Gap of a frustration-free condensate with 3 modes

N bosons with annihilators a, b, c have the Hamiltonian H/N, where H = B₁†B₁ + B₂†B₂ + B₃†B₃ + B₄†B₄ + B₅†B₅ and
B₁ = ab − ac
B₂ = 2ab − b²
B₃ = 2ac − b²
B₄ = 2ac − bc
B₅ = 2ac − c²
Bound the least nonzero level Δ as N → ∞.

All bounds are rounded outwards (lower ones down, upper ones up). The percentage width comes from the printed bounds.

H is a sum of positive terms hᵢⱼ, one for each pair of particles. On monomials in the creation operators it acts by differentiation, and is an integer matrix. Two particles: H = [[5,−1,−4,0,0], [−1,13,−4,−2,−4], [−2,−2,4,0,0], [0,−2,0,1,0], [0,−2,0,0,2]] on ab,ac,b²,bc,c²; and H = 0 on any other pair. So a pair term has norm at most 14.68.

Upper bounds. A condensate φ on which every B vanishes has zero energy. Move one boson to an eigenvector of the weighted sum of ∇B∇Bᵀ/|φ|². That state is an eigenstate of H/N up to an error of order 1/√N, so each nonzero eigenvalue x is at least Δ. For example, by amplitudes a:b:c,
1:0:0 has [[0,0,0], [0,5,−1], [0,−1,13]], x(x² − 18x + 64) = 0, so Δ ≤ 9 − √17 ≤ 4.877.
1:2:2 has [[64,−32,0], [−32,25,−9], [0,−9,9]]/9, x(9x² − 98x + 144) = 0, so Δ ≤ (49 − √1105)/9 ≤ 1.75094.

Lower bounds. H² sums products of pair terms that coincide (≥ 0), share one particle (T) or are disjoint (R ≥ 0). If T + tR ≥ κH for n particles and some fixed t, averaging over the n-subsets of N particles gives T + tR(n − 3)/(N − 3) ≥ κH(N − 2)/(n − 2). For large N the left side is at most H², so Δ ≥ κ/(n − 2). For n = 3, κ is the least generalized eigenvalue away from the zero mode. On the class of connected states on which H acts:
a²b,a²c,ab²,abc,ac²,b³,b²c,bc²,c³: H = [[10,−2,−4,0,0,0,0,0,0], [−2,26,−4,−2,−4,0,0,0,0], [−4,−4,14,−1,0,−12,0,0,0], [0,−4,−2,19,−2,−12,−8,−4,0], [0,−4,0,−1,28,0,−4,−4,−12], [0,0,−4,−2,0,12,0,0,0], [0,0,0,−4,−4,0,6,0,0], [0,0,0,−2,−4,0,0,4,0], [0,0,0,0,−4,0,0,0,6]], T = [[52,−36,−56,6,4,48,0,0,0], [−36,340,−84,−54,−152,72,32,24,48], [−56,−84,178,5,10,−204,4,0,0], [12,−108,10,208,−18,−156,−104,−28,12], [4,−152,10,−9,490,12,−64,−68,−228], [16,24,−68,−26,4,120,8,0,0], [0,32,4,−52,−64,24,42,16,24], [0,24,0,−14,−68,0,16,18,24], [0,16,0,2,−76,0,8,8,48]], κ = 0.8961
So Δ ≥ 0.896.

Lower bounds on Δ as n grows. Knabe's version uses only the n-particle gap ε and the pair term's norm, and the other columns are κ/(n − 2):
n | largest matrix | gap ε of H ≥ | Knabe (ε − 14.68)/(n − 2) | t = 0 | t = 1 | t = 100 | seconds
3 | 9 | 3.408 | none | 0.896 | 0.896 | 0.896 | 0.02
4 | 14 | 5.138 | none | 1.32 | 1.55 | 1.733 | 0.02
5 | 20 | 6.891 | none | 1.45 | 1.653 | 1.7476 | 0.02
7 | 35 | 10.4 | none | 1.55 | 1.704 | 1.75005 | 0.03
10 | 65 | 15.66 | 0.1225 | 1.60 | 1.723 | 1.75045 | 0.04
15 | 135 | 24.42 | 0.749 | 1.63 | 1.734 | 1.75065 | 0.1
25 | 350 | 41.94 | 1.18 | 1.654 | 1.7417 | 1.75076 | 0.7

So 1.75076 ≤ Δ ≤ 1.75094, a width of 0.010% of the upper bound. A worst state (uncertified) at n = 25, t = 100 has mean composition 11:44:45%, against 11:44:44% (100% in all before rounding) for the best condensate above.